Charge transfer with four strictly correlated electrons on 9 sites of a square lattice

A finite lattice model has four electrons, at most one per site. The sites are A (0,0), B (0,1), C (1,1), D (5,0), E (6,0), F (6,1), G (5,2), H (6,2), J (7,2):

  A         D E
  B C         F
            G H J

The Coulomb pair energy 120/r is rounded to w = 120, 85, 60, 54, 42, 29, 24, 24, 22, 20, 20, 19, 17, 16 at squared distances r² = 1, 2, 4, 5, 8, 17, 25, 26, 29, 36, 37, 40, 50, 53. For 0 ≤ x ≤ 0.9 the mean occupations are ρ = A 0.4, B 0.5, C 0.9 − x, D x, E 0.2, F 0.4, G 0.4, H 0.8, J 0.4. A plan is a mixture of configurations (lists of occupied sites) with these means, and V(x) is the least mean repulsion of any plan.

The pair energies are
    B   C  D   E   F  G   H   J
A 120  85 24  20  20 22  19  16
B     120 24  20  20 24  20  17
C         29  24  24 29  24  20
D            120  85 60  54  42
E                120 54  60  54
F                    85 120  85
G                       120  60
H                           120

Lower bounds. For a potential u on the sites, let c be the least of repulsion minus summed u over the 126 configurations. Averaging over a plan gives V(x) ≥ c + Σ u_i ρ_i(x), a line of slope u_D − u_C. Each u below is optimal at the stated x, and a configuration that attains c is in brackets.
1. At x = 0, u = (0, 36, 48, 5, 9, 69, 76, 128, 61) has c = 232 − 185 = 47 (ACEH) and Σuρ = 247.8 − 43x, so V ≥ 294.8 − 43x.
2. At x = 0.9, u = (0, 2, 14, 170, 166, 191, 169, 220, 145) has c = 299 − 559 = −260 (ADGH) and Σuρ = 424.8 + 156x, so V ≥ 164.8 + 156x.
3. Lines 1 and 2 cross at x ≈ 0.65, where u = (0, 3, 15, 43, 40, 100, 78, 128, 54) has c = 235 − 186 = 49 (ACDH) and Σuρ = 218.2 + 28x, so V ≥ 267.2 + 28x.
4. Lines 1 and 3 cross at x ≈ 0.39, where u = (0, 36, 48, 9, 11, 71, 78, 128, 59) has c = 232 − 187 = 45 (ACEH) and Σuρ = 249 − 39x, so V ≥ 294 − 39x.

Upper bounds. At both ends, and wherever the highest line changes, a plan attains it:
x = 0: 0.4 BCFH + 0.2 ACGH + 0.2 ACHJ + 0.1 BEGJ + 0.1 CEGJ costs 0.4·328 + 0.2·299 + 0.2·284 + 0.1·229 + 0.1·241 = 294.8.
Lines 1 and 4, x = 0.8/4 = 0.2: 0.2 ACFH + 0.2 ACGH + 0.2 BCFH + 0.2 BEGJ + 0.1 BDHJ + 0.1 CDHJ costs 0.2·292 + 0.2·299 + 0.2·328 + 0.2·229 + 0.1·277 + 0.1·289 = 286.2.
Lines 4 and 3, x = 26.8/67 = 0.4: 0.4 ACFH + 0.2 BDGJ + 0.2 BEGH + 0.1 BDHJ + 0.1 CDHJ costs 0.4·292 + 0.2·227 + 0.2·298 + 0.1·277 + 0.1·289 = 278.4.
Lines 3 and 2, x = 102.4/128 = 0.8: 0.4 BDFH + 0.2 ADGJ + 0.2 AEGH + 0.1 BDHJ + 0.1 CDHJ costs 0.4·323 + 0.2·224 + 0.2·295 + 0.1·277 + 0.1·289 = 289.6.
x = 0.9: 0.4 BDFH + 0.1 ADGH + 0.1 ADGJ + 0.1 ADHJ + 0.1 AEGH + 0.1 BDHJ + 0.1 DEGJ costs 0.4·323 + 0.1·299 + 0.1·224 + 0.1·275 + 0.1·295 + 0.1·277 + 0.1·390 = 305.2.
Mixing neighbouring plans attains it in between, so V is exact throughout. Its greatest sag below its end-to-end chord is 21.02, and relative to that the largest gap was 89% with 2 lines and 3.6% with 3.

At a kink two potentials are optimal, so their difference stops a combination of counts n from fluctuating:
x | slope | in every optimal plan
0.2 | −43 → −39 | 2n(D) + n(EFG) − n(J) = 1, and also n(ABCJ) = 2
0.4 | −39 → 28 | 34n(D) + 29n(EF) − 5n(J) − 33n(BC) = −4, and also n(BC) = 1
0.8 | 28 → 156 | 36n(D) + 35n(E) + n(H) − 91n(A) − 92n(BC) = −55, and also n(DE) = 1
For any bias b between 28 and 156, V(x) − bx is least at x = 0.8.